Free energy of a spin-3/2 Heisenberg cluster of four sites

Quantum spins a, b, c, d of size 3/2 have H = ΣJ S·S′ = a·d + b·c + b·d + c·d. With ħ and Boltzmann's constant 1, bound F = −T ln Z at T = 2.

Bounds are rounded outwards (lower ones down, upper ones up), and the gaps between them come from the printed numbers.

There are 4⁴ = 256 states. With X = S(S + 1) = 15/4, the means mₙ of Hⁿ over them are m₁ = 0, m₂ = ΣJ²XX′/3 = (4×(15/4)²)/3 = 75/4 and, with one triangle, bcd, m₃ = (2/3)ΣΠ(JX) − ΣJ³XX′/6 = (2/3)(3375/64) − (225/4)/6 = 825/32. Exact integer traces give the next ones as 26715/32, 335175/128, 3149415/64, 116614995/512.

Adding angular momenta, a·d ≥ −15/4 and (b·c + b·d + c·d) ≥ −21/4, so H ≥ −9. Parallel spins give the ceiling 9.

Z/256 is the mean over the spectrum of φ(x) = exp(−(1/2)x), whose derivatives alternate in sign. A Gauss, Radau or Lobatto rule replaces the spectrum by a few weighted nodes with the same first K moments. It fixes none, one or both of those two ends as nodes, and the others are the roots of an orthogonal polynomial. By Hermite's remainder it overestimates Z if it has a node at −9, and otherwise underestimates it.
K = 2: Radau gives (25/133) φ(−9) + (108/133) φ(25/12) ≈ 16.9205 + 0.2865, so F ≥ −16.781.
   Radau gives (108/133) φ(−25/12) + (25/133) φ(9) ≈ 2.3012 + 0.0021, so F ≤ −12.759.
K = 3: Lobatto gives 0.097205 φ(−9) + 0.7701 φ(−275/664) + 0.13265 φ(9) ≈ 8.750 + 0.947 + 0.001, so F ≥ −15.635.
   Gauss, from the roots of 8x² − 11x − 150, gives 0.5784 φ((11 − √4921)/16) + 0.4216 φ((11 + √4921)/16) ≈ 3.673 + 0.033, so F ≤ −13.710.
K = 4: Radau, from the roots of 31840x² − 135496x − 405925, gives 0.05632 φ(−9) + 0.6524 φ(−2.029) + 0.2913 φ(6.284) ≈ 5.070 + 1.799 + 0.013, so F ≥ −14.949.
   Radau, from the roots of 21280x² + 62456x − 207925, gives 0.38091 φ(−4.9207) + 0.5271 φ(1.986) + 0.09196 φ(9) ≈ 4.460 + 0.195 + 0.001, so F ≤ −14.166.
K = 5: Lobatto, from the roots of x² + 0.36693x − 10.834, gives 0.032054 φ(−9) + 0.4834 φ(−3.480) + 0.40594 φ(3.113) + 0.078569 φ(9) ≈ 2.885 + 2.754 + 0.086 + 0.001, so F ≥ −14.581.
   Gauss, from the roots of x³ − 2.2045x² − 41.494x + 15.553, gives 0.2728 φ(−5.641) + 0.54835 φ(0.3688) + 0.17881 φ(7.476) ≈ 4.579 + 0.456 + 0.004, so F ≤ −14.324.
K = 6: Radau, from the roots of x³ − 5.1599x² − 28.917x + 53.231, gives 0.021279 φ(−9) + 0.37661 φ(−4.3372) + 0.4624 φ(1.543) + 0.1397 φ(7.954) ≈ 1.9155 + 3.2938 + 0.2138 + 0.0026, so F ≥ −14.473.
   Radau, from the roots of x³ + 3.115x² − 25.88x − 36.43, gives 0.1822 φ(−6.304) + 0.4884 φ(−1.290) + 0.2623 φ(4.479) + 0.06709 φ(9) ≈ 4.260 + 0.931 + 0.028 + 0.001, so F ≤ −14.395.

Twenty traces took 0.02 s. Gaps are relative to −T ln 256 − F, which is 3.33 at the last row's midpoint, and K = 11 is skipped.
K | F ≥ | F ≤ | gap
6 | −14.473 | −14.395 | 2.3%
7 | −14.431 | −14.411 | 0.60%
8 | −14.4221 | −14.4175 | 0.14%
9 | −14.41958 | −14.41869 | 0.027%
10 | −14.41921 | −14.41902 | 0.0057%
12 | −14.4190720 | −14.4190675 | 0.00014%
13 | −14.41906901 | −14.41906845 | 1.7×10⁻⁵%
For the lower bound at K = 6, the bond-by-bond floor −15 gives −14.691, and the floor −8.01 from a certified diagonalization gives −14.450.

The susceptibility has χT = tr M²e^(−H/T)/Z, with M = ΣSᶻ. The same rules bound that trace, on the spectrum weighted by M², and it is divided by the opposite bound on Z. The mean of M² over all states is ΣX/3 = 5, that of M²H is (2/9)ΣJXX′ = 25/2, and higher powers of H give 2025/16, 2945/4, 454725/64, 1670305/32. With K = 12:
T | F ≥ | F ≤ | χT ≥ | χT ≤
8 | −45.453 | −45.452 | 3.706 | 3.707
4 | −24.180 | −24.179 | 2.896 | 2.897
2 | −14.420 | −14.419 | 2.095 | 2.096
1 | −10.377 | −10.374 | 1.529 | 1.537
1/2 | −8.95 | −8.85 | 0.94 | 1.54